Grand potential of free fermions on a two-dimensional net with coordination 3, 4 and 5 at T = 1/2

The infinite net has sites A, B and C in each cell (r₁,r₂). The bonds are A–B, A–C, A–C(1,0), A–C(0,−1), B–C, B–C(1,0) and their translates, where a bare letter means cell 0. Spinless fermions hop with the one-particle matrix h, whose elements are −1 on every bond, with site energies 1 measured from the chemical potential. With Boltzmann's constant 1, bound W = 1/2 − T ln 2 − Ω, where Ω is the grand potential per site.

Bounds are rounded outwards (lower ones down, upper ones up), and the gaps between them come from the printed numbers.

Over h's eigenvalues ε, Ω = ⟨ε⟩/2 − T⟨ln 2cosh(ε/2T)⟩. So W is the mean of g(x) = (1/2) ln cosh(√x) over the spectrum of x = h². As a sum of T ln(1 + x/ν²) over Matsubara frequencies ν, g has derivatives of alternating sign. The absolute entries of h map the site weights (3, 2, 3) to (14, 11, 16), at most 11/2 times as much, so x ≤ 121/4.

Summing the squares in a row of hᵏ gives the diagonal of h²ᵏ.
At A, h²: 5×1² = 5; h⁴: 5² + 2² + 12×1² = 41; h⁶: 11² + 3×9² + 3×3² + 9×2² + 10×1² = 437; h⁸: 41² + 28² + 2×19² + 4×15² + 4×14² + 2×11² + 2×8² + 6² + 3×4² + 8×3² + 9×2² + 8×1² = 5441.
At B, h²: 4×1² = 4; h⁴: 4² + 9×1² = 25; h⁶: 2×8² + 6² + 3² + 5×2² + 15×1² = 208; h⁸: 25² + 2×15² + 2×14² + 2×11² + 2×10² + 8² + 6² + 3×4² + 2×3² + 7×2² + 10×1² = 2113.
At C, h²: 6×1² = 6; h⁴: 6² + 3×2² + 9×1² = 57; h⁶: 12² + 11² + 2×9² + 2×8² + 2×4² + 2×3² + 10×2² + 9×1² = 654; h⁸: 57² + 3×28² + 2×19² + 4×17² + 2×15² + 3×8² + 12×4² + 2×3² + 6×2² + 6×1² = 8361.

For k = 0, 1, …, the moments mₖ = ⟨xᵏ⟩ begin 1, 5, 41, 433, 5305, 71265, 1016221, 15084361. The means of (121/4 − x)xᵏ begin 101/4, 441/4, 3229/4, 31173/4, 356845/4, 4558181/4.

A Gauss, Radau or Lobatto rule replaces the spectrum by a few weighted nodes with the same moments up to order K, fixing none, one or both ends of x's range as nodes. The others are the roots of a polynomial that is orthogonal under the weight which vanishes at those ends. The rule integrates a Hermite interpolant of g, whose remainder has one sign, so rules with a node at 0 give lower bounds and the others upper bounds.
K = 1: Lobatto gives (101/121) g(0) + (20/121) g(121/4), so W ≥ 0.397.
   Gauss gives g(5), so W ≤ 0.778.
K = 2: Radau gives (16/41) g(0) + (25/41) g(41/5), so W ≥ 0.662.
   Radau gives 0.9755 g(441/101) + 0.02448 g(121/4) ≈ 0.689 + 0.059, so W ≤ 0.748.
K = 3: Lobatto gives 0.33695 g(0) + 0.65672 g(3229/441) + 0.0063296 g(121/4) ≈ 0 + 0.662 + 0.015, so W ≥ 0.677.
   Gauss, from the roots of 4x² − 57x + 121, gives 0.7346 g((57 − √1313)/8) + 0.2654 g((57 + √1313)/8) ≈ 0.352 + 0.361, so W ≤ 0.713.
K = 4: Radau, from the roots of 121x² − 2193x + 7504, gives (375/1876) g(0) + 0.6510 g(4.578) + 0.1491 g(13.55) ≈ 0 + 0.475 + 0.223, so W ≥ 0.698.
   Radau, from the roots of 32912x² − 431121x + 830213, gives 0.68742 g(2.346) + 0.31124 g(10.75) + 0.0013404 g(121/4) ≈ 0.304 + 0.403 + 0.003, so W ≤ 0.710.
K = 5: Lobatto, from the roots of 830213x² − 14177757x + 45124144, gives 0.1806 g(0) + 0.6422 g(4.231) + 0.1769 g(12.85) + 0.0003355 g(121/4) ≈ 0 + 0.4431 + 0.2558 + 0.0008, so W ≥ 0.6997.
   Gauss, from the roots of 375x³ − 8767x² + 51336x − 59608, gives 0.4870 g(1.539) + 0.4256 g(6.925) + 0.087375 g(14.915) ≈ 0.1529 + 0.4136 + 0.1385, so W ≤ 0.7050.

Gaps are relative to the last row's midpoint, W ≈ 0.703, and some odd K are skipped.
K | W ≥ | W ≤ | gap/W
6 | 0.7025 | 0.7045 | 0.28%
7 | 0.70279 | 0.70363 | 0.12%
8 | 0.70318 | 0.70355 | 0.053%
10 | 0.703296 | 0.703362 | 0.0094%
12 | 0.703319 | 0.703333 | 0.0020%
14 | 0.7033236 | 0.7033264 | 0.00040%
16 | 0.70332438 | 0.70332490 | 7.4×10⁻⁵%
These rules and 20 exact moments took 0.2 s. The high-temperature series begins 5/4 − 41/24 + 433/90 − 18037/1008 ≈ −13.54, with growing terms. Over a range of T, K = 8 gives:
T | W ≥ | W ≤
2 | 0.289642 | 0.289643
1 | 0.492719 | 0.492723
1/2 | 0.70318 | 0.70355
1/4 | 0.8497 | 0.8539
1/8 | 0.928 | 0.939

The derivatives of ½√x tanh(√x/2T) and of √x alternate too. At K = 16, the first gives the energy −0.4714529 ≤ ⟨H − μN⟩ ≤ −0.4714467 per site, hence for the entropy s = (⟨H − μN⟩ − Ω)/T, 0.156890 ≤ s ≤ 0.156904. The second gives −0.5213 ≤ Ω ≤ −0.5174 at T = 0.